Low levels of a sum of two powers in six dimensions, bounded by tangent power laws

In the continuum in six dimensions, H = −∇² + V(r) (ħ = 1, mass ½), with V(r) = r^(5/2) + 0.2r. A level (n,ℓ) has n radial nodes and angular momentum ℓ. Bound (0,0), (0,1), (1,0), (1,1), (0,3), (1,2), (0,4), (2,1) and (1,3), with errors relative to each level's kinetic energy.

Bounds are rounded outwards (lower ones down, upper ones up). Errors and gaps come from the printed numbers.

Here V′ = 0.2 + 2.5r^(3/2) is positive, and V″ = 3.75√r. If V is a convex function of h(r), each tangent c + a h lies below V and bounds every level from below, by min–max. Concavity gives upper bounds. Any contact radius t is valid. The tables round the best t, and give the tangent's a and c, the level in the potential a h, and the bound that results. Errors are measured from the middle of the node count's intervals, in the last table.

For h = −1/r, rV″ + 2V′ = 0.4 + 8.75r^(3/2) is positive, so V is convex in h. Then a = 0.2t² + 2.5t^(7/2) and c = 0.4t + 3.5t^(5/2). The Coulomb levels give E ≥ c − 0.25a²/N², with N = n + ℓ + 2.5. This is best where t³V′ = 0.2t³ + 2.5t^(9/2) equals 2N².
level | N | t | a | c | level of a h | lower | error
(0,0) | 2.5 | 1.42 | 8.933 | 8.978 | −3.192 | 5.78 | 36%
(0,1) | 3.5 | 1.65 | 14.9701 | 12.900 | −4.574 | 8.32 | 27%
(1,0) | 3.5 | 1.65 | 14.9701 | 12.900 | −4.574 | 8.32 | 62%
(1,1) | 4.5 | 1.84 | 21.802 | 16.810 | −5.868 | 10.94 | 53%
(0,3) | 5.5 | 2 | 29.084 | 20.599 | −6.991 | 13.60 | 18%
(1,2) | 5.5 | 2 | 29.084 | 20.599 | −6.991 | 13.60 | 46%
(0,4) | 6.5 | 2.2 | 40.452 | 26.006 | −9.683 | 16.32 | 16%
(2,1) | 5.5 | 2 | 29.08 | 20.60 | −6.99 | 13.6 | 65%
(1,3) | 6.5 | 2.2 | 40.45 | 26.01 | −9.68 | 16.3 | 40%

For h = r, V″ = 3.75√r is positive, so V is convex in h. Then a = 0.2 + 2.5t^(3/2) and c = −1.5t^(5/2). By scaling, E ≥ c + ε a^(2/3), where ε is a node-count bound for −∇² + r.
level | ε | t | a | c | level of a h | lower | error
(0,0) | 3.8175 | 1.51 | 4.8388 | −4.203 | 10.921 | 6.71 | 12%
(0,1) | 4.6581 | 1.72 | 5.8394 | −5.820 | 15.105 | 9.28 | 9.1%
(1,0) | 5.2629 | 1.87 | 6.5930 | −7.173 | 18.505 | 11.33 | 19%
(1,1) | 5.9857 | 2 | 7.2711 | −8.485 | 22.465 | 13.98 | 16%
(0,3) | 6.1486 | 2.1 | 7.8080 | −9.586 | 24.199 | 14.61 | 6.2%
(1,2) | 6.6696 | 2.2 | 8.35782 | −10.7683 | 27.4681 | 16.69 | 14%
(0,4) | 6.8284 | 2.2 | 8.3578 | −10.768 | 28.122 | 17.35 | 5.4%
(2,1) | 7.1898 | 2.3 | 8.920 | −12.03 | 30.92 | 18.8 | 20%
(1,3) | 7.3214 | 2.3 | 8.920 | −12.03 | 31.49 | 19.4 | 13%

For h = r³, rV″ − 2V′ = −0.4 − 1.25r^(3/2) is negative, so V is concave in h. Then a = (2/t² + 25/√t)/30 and c = 2t/15 + t^(5/2)/6. By scaling, E ≤ c + ε a^(2/5), where ε is a node-count bound for −∇² + r³.
level | ε | t | a | c | level of a h | upper | error
(0,0) | 7.6472 | 1.56 | 0.6946 | 0.715 | 6.610 | 7.33 | 4.0%
(0,1) | 10.693 | 1.77 | 0.64765 | 0.931 | 8.987 | 9.92 | 3.0%
(1,0) | 14.416 | 1.98 | 0.60923 | 1.183 | 11.824 | 13.01 | 5.6%
(1,1) | 17.805 | 2.1 | 0.59017 | 1.345 | 14.419 | 15.77 | 5.0%
(0,3) | 17.213 | 2.1 | 0.59017 | 1.345 | 13.940 | 15.29 | 2.0%
(1,2) | 21.29 | 2.3 | 0.56209 | 1.644 | 16.908 | 18.56 | 4.4%
(0,4) | 20.646 | 2.3 | 0.56209 | 1.644 | 16.397 | 18.05 | 1.8%
(2,1) | 25.361 | 2.4 | 0.54949 | 1.807 | 19.960 | 21.77 | 5.5%
(1,3) | 24.863 | 2.4 | 0.54949 | 1.807 | 19.568 | 21.38 | 3.9%

A validated node count gives the true levels. They are shown with the gap between the best bounds above, the uncertified kinetic energy and mean radius, and the local power 1 + rV″/V′ there:
level | E between | envelope gap | ⟨T⟩ | ⟨r⟩ | power
(0,0) | 7.172 and 7.173 | 16% | 3.89 | 1.46 | 2.43
(0,1) | 9.761 and 9.762 | 12% | 5.31 | 1.69 | 2.45
(1,0) | 12.622 and 12.623 | 24% | 6.89 | 1.77 | 2.45
(1,1) | 15.353 and 15.354 | 21% | 8.40 | 1.95 | 2.46
(0,3) | 15.121 and 15.122 | 8.2% | 8.26 | 2.05 | 2.46
(1,2) | 18.124 and 18.125 | 19% | 9.93 | 2.11 | 2.46
(0,4) | 17.874 and 17.875 | 7.2% | 9.78 | 2.20 | 2.46
(2,1) | 21.127 and 21.128 | 26% | 11.6 | 2.17 | 2.46
(1,3) | 20.932 and 20.933 | 17% | 11.5 | 2.25 | 2.47

Of the eight steps between these levels in order of energy, the envelopes prove (0,0) < (0,1), (0,1) < (1,0), (1,0) < (0,3), (1,1) < (0,4) and (1,2) < (1,3).